Seven impenetrable particles of unequal masses

Point particles of masses 6, 1, 1, 2, 6, 2 and 6 keep that order in a hard box of length 1. H = −Σ(1/mᵢ)∂ᵢ², and ψ vanishes at every contact, so this is a billiard in a 7-simplex. Bound its ground energy E, in units of π².

Bounds are rounded outwards (lower ones down, upper ones up). Percentages come from the printed bounds.

Equal masses m are free fermions with E = 140/m, and adding mass lowers E, so 70/3 ≤ E ≤ 140.

Let s₀, …, s₇ be the gaps. Their product φ is positive, and its local energy Hφ/φ, whose minimum is a lower bound (Barta), is 1/(3s₀s₁) + 2/(s₁s₂) + 2/(s₂s₃) + 1/(s₃s₄) + 1/(3s₄s₅) + 1/(s₅s₆) + 1/(3s₆s₇). Apply AM–GM with the weights (5, 8, 7, 6, 3, 7, 5)/41. The resulting monomial is least at s = (5, 13, 15, 13, 9, 10, 12, 5)/82, so π²E ≥ 8×41³/(5¹⁰·7⁷·8⁸·9⁹·10¹⁰·12¹⁸·13²⁶·14⁷·15¹⁵·18³·30¹⁰)^(1/41), or E ≥ 35.03.

Dropping the kinetic energy of every (k + 1)-th particle turns it into a wall that may stand anywhere. A block between walls costs e/length², and by Hölder the blocks together cost at least (Σ∛e)³. Unequal blocks are triangles and tetrahedra, certified by finite elements. Their e and all cube roots are rounded down.

k | frozen particles | blocks' masses and e | cost
1 | 1, 3, 5, 7 | (1) 1; (2) 1/2; (2) 1/2 | (1 + 0.793 + 0.793)³ ≥ 17.29
1 | 2, 4, 6 | (6) 1/6; (1) 1; (6) 1/6; (6) 1/6 | (0.550 + 1 + 0.550 + 0.550)³ ≥ 18.60
2 | 1, 4, 7 | (1, 1) 5; (6, 2) 1.555 | (1.709 + 1.158)³ ≥ 23.56
2 | 2, 5 | (6) 1/6; (1, 2) 3.643; (2, 6) 1.555 | (0.550 + 1.538 + 1.158)³ ≥ 34.20
2 | 3, 6 | (6, 1) 2.475; (2, 6) 1.555; (6) 1/6 | (1.352 + 1.158 + 0.550)³ ≥ 28.65
3 | 1, 5 | (1, 1, 2) 11.25; (2, 6) 1.555 | (2.240 + 1.158)³ ≥ 39.23
3 | 2, 6 | (6) 1/6; (1, 2, 6) 6.832; (6) 1/6 | (0.550 + 1.897 + 0.550)³ ≥ 26.91
3 | 3, 7 | (6, 1) 2.475; (2, 6, 2) 5.418 | (1.352 + 1.756)³ ≥ 30.02
3 | 4 | (6, 1, 1) 8.718; (6, 2, 6) 3.514 | (2.058 + 1.520)³ ≥ 45.80

Each particle moves in k of its k + 1 rows, so E ≥ 17.29 + 18.60 ≥ 35.89, E ≥ (23.56 + 34.20 + 28.65)/2 ≥ 43.20 and E ≥ (39.23 + 26.91 + 30.02 + 45.80)/3 ≥ 47.32. From above, try Πsᵃ, with a power a for each gap.

gap | adjacent Σ1/m | a | Σ(1/m)/(2a − 1) | mean s
s₀ | 1/6 | 1 | 1/6 | 3/33 = 0.091
s₁ | 1/6 + 1 = 7/6 | 7/4 | 7/15 | 4.5/33 = 0.136
s₂ | 1 + 1 = 2 | 9/4 | 4/7 | 5.5/33 = 0.167
s₃ | 1 + 1/2 = 3/2 | 2 | 1/2 | 5/33 = 0.152
s₄ | 1/2 + 1/6 = 2/3 | 3/2 | 1/3 | 4/33 = 0.121
s₅ | 1/6 + 1/2 = 2/3 | 3/2 | 1/3 | 4/33 = 0.121
s₆ | 1/2 + 1/6 = 2/3 | 3/2 | 1/3 | 4/33 = 0.121
s₇ | 1/6 | 1 | 1/6 | 3/33 = 0.091

With Σ(2a + 1) = 33 and the fourth column's sum, Dirichlet's integral gives π²E ≤ 32×31×(201/70)/4. A polynomial factor improves on it:

degree | terms | E ≤ | excess over 47.32 | time
0 | 1 | 72.16 | 52% | 7 ms
1 | 8 | 70.62 | 49% | 8 ms
2 | 36 | 65.82 | 39% | 10 ms
3 | 120 | 63.83 | 35% | 30 ms

So 47.32 ≤ E ≤ 63.83, where the lower bound is that of k = 3. The last trial state has the mean gaps (0.079, 0.146, 0.177, 0.160, 0.122, 0.119, 0.119, 0.078).